Two-dimensional H₂⁺ at a bond length of 0.6 in a trap: a moment bootstrap for the energy, and which identities to add

An electron moves in the xz plane around two fixed nuclei on the z axis: A, of charge 1, at z = −0.3, and B, of charge 1, at z = 0.3. Its distances are a from A, b from B and r from the origin. A harmonic trap of frequency 1 is centred on the origin. E is the ground-state energy. In atomic units, without the constant Coulomb energy between A and B,
  H = −∇²/2 + V, with V = −1/a − 1/b + r²/2.
A large variational calculation gives E ≈ −4.34315 (computed). The task is to prove a lower bound without a basis set.

Use the elliptic coordinates λ = 5(a + b)/3 and μ = 5(a − b)/3, and let p = λ² − μ², so that λ ≥ 1, −1 ≤ μ ≤ 1 and V = 9(−1 + λ² + μ²)/200 − 20λ/(3p). The lowest state is unique and has no nodes, so it is a function of λ and μ that is even in μ. With Δ = ∇²,
  |∇λ|² = 100(λ² − 1)/(9p), |∇μ|² = 100(1 − μ²)/(9p), ∇λ·∇μ = 0, Δλ = 100λ/(9p), Δμ = −100μ/(9p).

Let ψ be the lowest state, ⟨X⟩ the mean of X with weight |ψ|², and g = ∇ ln ψ. For any function f, ⟨f(H − E)⟩ = 0, which after integrating by parts reads
  ⟨f|g|²/2 + f(V − E) − Δf/4⟩ = 0.
For any vector field Y, integrating by parts gives
  ⟨Y·g + div Y/2⟩ = 0,
where div(h∇v) = ∇h·∇v + hΔv. Here Y and ∇f must stay bounded near the charges, have no jumps, and grow at most like a power, so that no boundary term is left. The bootstrap keeps a few of these identities, forgets that they come from a wave function, and allows any probability distribution of the configuration and of g that satisfies them. The bound is the lowest energy of any allowed distribution. An identity that this distribution already satisfies can't improve it alone. One that it violates may not either, if other distributions tie with it. To prove a bound, add the identities with multipliers, so that f and Y become sums. Completing the square in g gives
  ⟨f(V − E) − Δf/4 + div Y/2 − |Y|²/(2f)⟩ ≤ 0, provided that f ≥ 0.
So if the function in these brackets is nowhere negative with E₀ in place of E, then (E − E₀)⟨f⟩ ≥ 0, and E ≥ E₀. “Proved” means that this was verified rigorously for all configurations by Bernstein subdivision. Proved bounds are rounded down, and the gaps and their percentages come from the bounds and E as printed. Limits are for ε → 0⁺, and a vanishing probability can still add to a mean that is large there. The distributions are rounded, so they meet even the kept identities only to within about 3% of their terms.

Each round scans a list of 26 simple identities for single additions, taking each f with its matching Y. It also looks for groups, by adding all the identities up to some degree and, if they gain, dropping the least useful in turn. It sets aside additions that gain too little, are numerically doubtful, or would bring more than 6 new identities or 17 in all. Of the rest it keeps the one with the largest estimate of ln(old gap/new gap)/(n + 1), even if another has a better bound. Here n is the number of identities added, and the gap is to the computed E. Any other additions shown are picked afterwards, and only if their bounds are worse and don't nearly tie. The tests on the distributions also come afterwards, and play no part in the choice.

Start with (1) and (2):
  (1) f = 1: ⟨|g|²⟩/2 + 9⟨−1 + λ² + μ²⟩/200 − 20⟨λ/p⟩/3 − E = 0.
  (2) Y = ∇λ: ⟨∇λ·g⟩ + 50⟨λ/p⟩/9 = 0.
With f = 1 and Y = 1.2∇λ, E ≥ −8 is proved, which leaves a gap of 3.7 to the computed E.
The allowed distribution with the lowest energy is about this one (computed), which no wave function has:
  probability 1 at λ = 1.23, μ = 1 (on the axis, 0.069 from B), with g = −1.2∇λ

Round 1. Some of the candidate identities, tested on this distribution with E = −8:
  (3) Y = λ∇λ: ⟨λ∇λ·g⟩ + 100⟨λ²/p⟩/9 − 50⟨1/p⟩/9 = 0.
    Here the left side is −16.4 + 32.8 − 10.8 ≈ 5.6.
  (4) f = λ²: ⟨λ²|g|²⟩/2 − 50⟨(λ² − 1)/p⟩/9 − 50⟨λ²/p⟩/9 − 20⟨λ³/p⟩/3 + 9⟨λ²(−1 + λ² + μ²)⟩/200 − E⟨λ²⟩ = 0.
    Here the left side is 12.1 − 5.6 − 16.4 − 24.2 + 0.1 + 12.1 ≈ −21.9.
  (5) Y = λ²∇λ: ⟨λ²∇λ·g⟩ + 50⟨λ³/p⟩/3 − 100⟨λ/p⟩/9 = 0.
    Here the left side is −20.2 + 60.5 − 26.6 ≈ 13.7.
  (6) Y = μ∇μ: ⟨μ∇μ·g⟩ + 50⟨1/p⟩/9 − 100⟨μ²/p⟩/9 = 0.
    Here the left side is 0 + 10.8 − 21.7 ≈ −10.9.
Adding identities to those kept so far would give (computed):
  (3): E ≥ −7.9
  (4) and (5): E ≥ −7.9
  (6): E ≥ −4.6
Keep (6). With f = 1 and Y = 0.85∇λ − 0.4μ∇μ, E ≥ −4.6 is proved, which leaves a gap of 0.26.
The allowed distribution with the lowest energy is about this one (computed), which no wave function has:
  probability 1 at λ = 1.34, μ = 0.77 (0.17 from B), with g = −0.85∇λ + 0.308∇μ

Round 2. Some of the candidate identities, tested on this distribution with E = −4.6:
  (3) as above.
    Here the left side is −8.4 + 16.6 − 4.6 ≈ 3.6.
  (7) Y = λμ²∇λ: ⟨λμ²∇λ·g⟩ + 100⟨λ²μ²/p⟩/9 − 50⟨μ²/p⟩/9 = 0.
    Here the left side is −4.96 + 9.84 − 2.74 ≈ 2.14.
Adding identities to those kept so far would give (computed):
  (3): E ≥ −4.442
  (7): E ≥ −4.512
Keep (3). With f = 1 and Y = (0.798 + 0.042λ)∇λ − 0.38μ∇μ, E ≥ −4.445 is proved, which leaves a gap of 0.10.
The allowed distribution with the lowest energy is about this one (computed), which no wave function has:
  probability 0.86 at λ = 1.26, μ = 0.77 (0.15 from B), with g = −0.851∇λ + 0.293∇μ
  probability 0.14 at λ = 4, μ = 0.8 (0.96 from B), with g = −0.966∇λ + 0.304∇μ

Round 3. Some of the candidate identities, tested on this distribution with E = −4.445:
  (8) Y = λμ∇μ: ⟨λμ∇μ·g⟩ + 50⟨λ/p⟩/9 − 100⟨λμ²/p⟩/9 = 0.
    Here the left side is 1.15 + 6.25 − 7.44 ≈ −0.04.
  (9) f = λ: ⟨λ|g|²⟩/2 − 25⟨λ/p⟩/9 − 20⟨λ²/p⟩/3 + 9⟨λ(−1 + λ² + μ²)⟩/200 − E⟨λ⟩ = 0.
    Here the left side is 5.6 − 3.1 − 10.1 + 0.5 + 7.3 ≈ 0.2.
  (10) f = μ²: ⟨μ²|g|²⟩/2 − 50⟨(1 − μ²)/p⟩/9 + 50⟨μ²/p⟩/9 − 20⟨λμ²/p⟩/3 + 9⟨μ²(−1 + λ² + μ²)⟩/200 − E⟨μ²⟩ = 0.
    Here the left side is 1.77 − 1.97 + 2.88 − 4.46 + 0.09 + 2.66 ≈ 0.97.
  (11) Y = μ²∇λ: ⟨μ²∇λ·g⟩ + 50⟨λμ²/p⟩/9 = 0.
    Here the left side is −3.79 + 3.72 ≈ −0.07.
  (12) Y = μ³∇μ: ⟨μ³∇μ·g⟩ + 50⟨μ²/p⟩/3 − 200⟨μ⁴/p⟩/9 = 0.
    Here the left side is 0.53 + 8.64 − 6.84 ≈ 2.33.
Adding identities to those kept so far would give (computed):
  (8): no gain (meaning under about 1% of what is left to gain)
  (9): E ≥ −4.438
  (10) and (11): E ≥ −4.371
  (12): E ≥ −4.364
Keep (12). With f = 1 and Y = (0.7878 + 0.0426λ)∇λ + (0.036μ³ − 0.4097μ)∇μ, E ≥ −4.365 is proved, which leaves a gap of 0.022.
The allowed distribution with the lowest energy is about this one (computed), which no wave function has:
  probability 0.68 at λ = 1.26, μ = 0.54 (0.22 from B), with g = −0.841∇λ + 0.22∇μ
  probability 0.18 at λ = 1.26, μ = 1 (on the axis, 0.078 from B), with g = −0.841∇λ + 0.374∇μ
  probability 0.14 at λ = 4, μ = 0.5 (1.1 from B), with g = −0.958∇λ + 0.2∇μ

Round 4. Some of the candidate identities, tested on this distribution with E = −4.365:
  (10) as above.
    Here the left side is 1.26 − 2.10 + 2.56 − 3.92 + 0.04 + 1.80 ≈ −0.36.
  (11) as above.
    Here the left side is −2.88 + 3.26 ≈ 0.38.
  (4) as above.
    Here the left side is 14.1 − 3.5 − 8.1 − 14.9 + 1.6 + 15.7 ≈ 4.9.
  (8) as above.
    Here the left side is 0.65 + 6.01 − 6.53 ≈ 0.13.
  (9) as above.
    Here the left side is 5.27 − 3.01 − 9.74 + 0.43 + 7.17 ≈ 0.12.
  (5) as above.
    Here the left side is −30.0 + 37.2 − 12.0 ≈ −4.8.
Adding identities to those kept so far would give (computed):
  (10) and (11): E ≥ −4.3636
  (8): no gain
  (9): E ≥ −4.3623
  (11): no gain
  (4) and (5): E ≥ −4.3553
Keep (4) and (5). Leaving one of them out would give, for example (computed):
  (4) alone: E ≥ −4.3576
With f = 1 + 0.0003λ² and Y = (0.7765 + 0.056λ − 0.0036λ²)∇λ + (0.036μ³ − 0.4092μ)∇μ, E ≥ −4.3556 is proved, which leaves a gap of 0.012.
The allowed distribution with the lowest energy is about this one (computed), which no wave function has:
  probability 0.59 at λ = 1.18, μ = 0.54 (0.19 from B), with g = −0.837∇λ + 0.22∇μ
  probability 0.31 at λ = 2.67, μ = 1 (on the axis, 0.50 from B), with g = −0.898∇λ + 0.372∇μ
  probability 0.1 at λ = 1.18, μ = 1 (on the axis, 0.054 from B), with g = −0.837∇λ + 0.373∇μ

Round 5. Some of the candidate identities, tested on this distribution with E = −4.3556:
  (9) as above.
    Here the left side is 5.25 − 2.97 − 9.74 + 0.29 + 7.15 ≈ −0.02.
  (10) as above.
    Here the left side is 2.05 − 2.11 + 2.57 − 4.13 + 0.11 + 2.54 ≈ 1.03.
  (11) as above.
    Here the left side is −4.59 + 3.45 ≈ −1.14.
  (8) as above.
    Here the left side is 0.59 + 5.93 − 6.89 ≈ −0.37.
  (13) Y = μ⁵∇μ: ⟨μ⁵∇μ·g⟩ + 250⟨μ⁴/p⟩/9 − 100⟨μ⁶/p⟩/3 = 0.
    Here the left side is 0.04 + 9.7 − 10.6 ≈ −0.9.
Adding identities to those kept so far would give (computed):
  (9): E ≥ −4.3552
  (10) and (11): E ≥ −4.3549
  (8): E ≥ −4.3551
  (13): E ≥ −4.3514
Keep (13). With f = 1 + 0.0003λ² and Y = (0.7753 + 0.057λ − 0.004λ²)∇λ + (−0.40985μ + 0.0408μ³ − 0.0047μ⁵)∇μ, E ≥ −4.3517 is proved, which leaves a gap of 0.0086.
The allowed distribution with the lowest energy is about this one (computed), which no wave function has:
  probability 0.46 at λ = 1.18, μ = 0.4 (0.23 from B), with g = −0.837∇λ + 0.16∇μ
  probability 0.31 at λ = 2.67, μ = 1 (on the axis, 0.50 from B), with g = −0.897∇λ + 0.373∇μ
  probability 0.23 at λ = 1.18, μ = 0.92 (0.078 from B), with g = −0.837∇λ + 0.348∇μ

Round 6. Some of the candidate identities, tested on this distribution with E = −4.3517:
  (11) as above.
    Here the left side is −4.61 + 3.48 ≈ −1.13.
  (14) Y = λ³∇λ: ⟨λ³∇λ·g⟩ + 200⟨λ⁴/p⟩/9 − 50⟨λ²/p⟩/3 = 0.
    Here the left side is −63.6 + 91.4 − 24.4 ≈ 3.4.
  (15) f = λ³: ⟨λ³|g|²⟩/2 − 50⟨λ(λ² − 1)/p⟩/3 − 25⟨λ³/p⟩/3 − 20⟨λ⁴/p⟩/3 + 9⟨λ³(−1 + λ² + μ²)⟩/200 − E⟨λ³⟩ = 0.
    Here the left side is 28.5 − 19.9 − 18.9 − 27.4 + 1.9 + 30.6 ≈ −5.2.
  (9) as above.
    Here the left side is 5.24 − 2.98 − 9.78 + 0.29 + 7.15 ≈ −0.08.
Adding identities to those kept so far would give (computed):
  (11): E ≥ −4.3513
  (14) and (15): E ≥ −4.3467
  (9): E ≥ −4.3513
Keep (14) and (15). Leaving one of them out would give, for example (computed):
  (14) alone: E ≥ −4.3513
  (15) alone: E ≥ −4.3513
With f = 1 − 0.00715λ² + 0.0026λ³ and Y = (0.76696 + 0.06488λ − 0.0154λ² + 0.004λ³)∇λ + (−0.40685μ + 0.0403μ³ − 0.0046μ⁵)∇μ, E ≥ −4.3468 is proved, which leaves a gap of 0.0037.
The allowed distribution with the lowest energy is about this one (computed), which no wave function has:
  probability 0.457 at λ = 1.22, μ = 0.42 (0.24 from B), with g = −0.835∇λ + 0.17∇μ
  probability 0.2 at λ = 2.57, μ = 1 (on the axis, 0.47 from B), with g = −0.903∇λ + 0.372∇μ
  probability 0.18 at λ = 2.2, μ = 0.3 (0.57 from B), with g = −0.884∇λ + 0.12∇μ
  probability 0.16 at λ = 1.1, μ = 0.92 (0.054 from B), with g = −0.829∇λ + 0.348∇μ
  probability 0.003 at λ = 6.5, μ = 1 (on the axis, 1.7 from B), with g = −1.16∇λ + 0.26∇μ

Round 7. Some of the candidate identities, tested on this distribution with E = −4.3468:
  (9) as above.
    Here the left side is 5.17 − 3.01 − 9.82 + 0.28 + 7.23 ≈ −0.15.
  (8) as above.
    Here the left side is 0.57 + 6.03 − 6.49 ≈ 0.11.
  (10) as above.
    Here the left side is 1.45 − 2.16 + 2.63 − 3.90 + 0.08 + 1.89 ≈ −0.01.
  (11) as above.
    Here the left side is −3.17 + 3.25 ≈ 0.08.
Adding identities to those kept so far would give (computed):
  (9): E ≥ −4.3457
  (8): E ≥ −4.3465
  (10) and (11): E ≥ −4.3464
Keep (9). With f = 1 + 0.05λ − 0.0303λ² + 0.0059λ³ and Y = (0.78813 + 0.0883λ − 0.0314λ² + 0.007λ³)∇λ + (−0.41986μ + 0.0417μ³ − 0.0048μ⁵)∇μ, E ≥ −4.3458 is proved, which leaves a gap of 0.0027.
The allowed distribution with the lowest energy is about this one (computed), which no wave function has:
  probability 0.339 at λ = 1.1, μ = 0.41 (0.21 from B), with g = −0.835∇λ + 0.17∇μ
  probability 0.28 at λ = 2.25, μ = 0.4 (0.56 from B), with g = −0.884∇λ + 0.16∇μ
  probability 0.23 at λ = 1.18, μ = 0.93 (0.075 from B), with g = −0.838∇λ + 0.351∇μ
  probability 0.14 at λ = 2.4, μ = 0.96 (0.43 from B), with g = −0.892∇λ + 0.36∇μ
  probability 0.011 at λ = 5, μ = 1 (on the axis, 1.2 from B), with g = −1.07∇λ + 0.31∇μ

Round 8. Some of the candidate identities, tested on this distribution with E = −4.3458:
  (10) as above.
    Here the left side is 1.46 − 2.11 + 2.60 − 3.95 + 0.07 + 1.92 ≈ −0.01.
  (8) as above.
    Here the left side is 0.58 + 5.96 − 6.58 ≈ −0.04.
  (16) f = λμ²: ⟨λμ²|g|²⟩/2 − 50⟨λ(1 − μ²)/p⟩/9 + 25⟨λμ²/p⟩/9 − 20⟨λ²μ²/p⟩/3 + 9⟨λμ²(−1 + λ² + μ²)⟩/200 − E⟨λμ²⟩ = 0.
    Here the left side is 2.84 − 2.67 + 1.64 − 5.35 + 0.17 + 3.32 ≈ −0.05.
  (17) Y = λ²μ∇μ: ⟨λ²μ∇μ·g⟩ + 50⟨λ²/p⟩/9 − 100⟨λ²μ²/p⟩/9 = 0.
    Here the left side is 0.77 + 8.16 − 8.92 ≈ 0.01.
  (18) Y = μ⁶∇λ: ⟨μ⁶∇λ·g⟩ + 50⟨λμ⁶/p⟩/9 = 0.
    Here the left side is −2.24 + 2.18 ≈ −0.06.
  (19) f = μ⁶: ⟨μ⁶|g|²⟩/2 − 250⟨μ⁴(1 − μ²)/p⟩/3 + 50⟨μ⁶/p⟩/3 − 20⟨λμ⁶/p⟩/3 + 9⟨μ⁶(−1 + λ² + μ²)⟩/200 − E⟨μ⁶⟩ = 0.
    Here the left side is 1.01 − 4.57 + 5.12 − 2.61 + 0.05 + 1.18 ≈ 0.18.
  (7) as above.
    Here the left side is −6.24 + 8.92 − 2.60 ≈ 0.08.
  (11) as above.
    Here the left side is −3.24 + 3.29 ≈ 0.05.
Adding identities to those kept so far would give (computed):
  (8), (10), (16), (17), (18) and (19): E ≥ −4.34493
  (7): no gain
  (11): E ≥ −4.34568
Keep (8), (10), (16), (17), (18) and (19). Leaving one of them out would give, for example (computed):
  (8), (10), (16), (17) and (18) alone: E ≥ −4.34510
  (8), (10), (16), (17) and (19) alone: E ≥ −4.34504
With f = 1 + 0.13λ − 0.06376λ² − 0.008μ² + 0.0096λ³ + 0.003λμ² + 0.0018μ⁶ and Y = (0.82237 + 0.1252λ − 0.0532λ² + 0.0099λ³ + 0.0013μ⁶)∇λ + (−0.4189μ − 0.035λμ + 0.01λ²μ + 0.04598μ³ − 0.00076μ⁵)∇μ, E ≥ −4.345 is proved, which leaves a gap of 0.0019.

With 17 identities, the gap is 0.051% of the first one.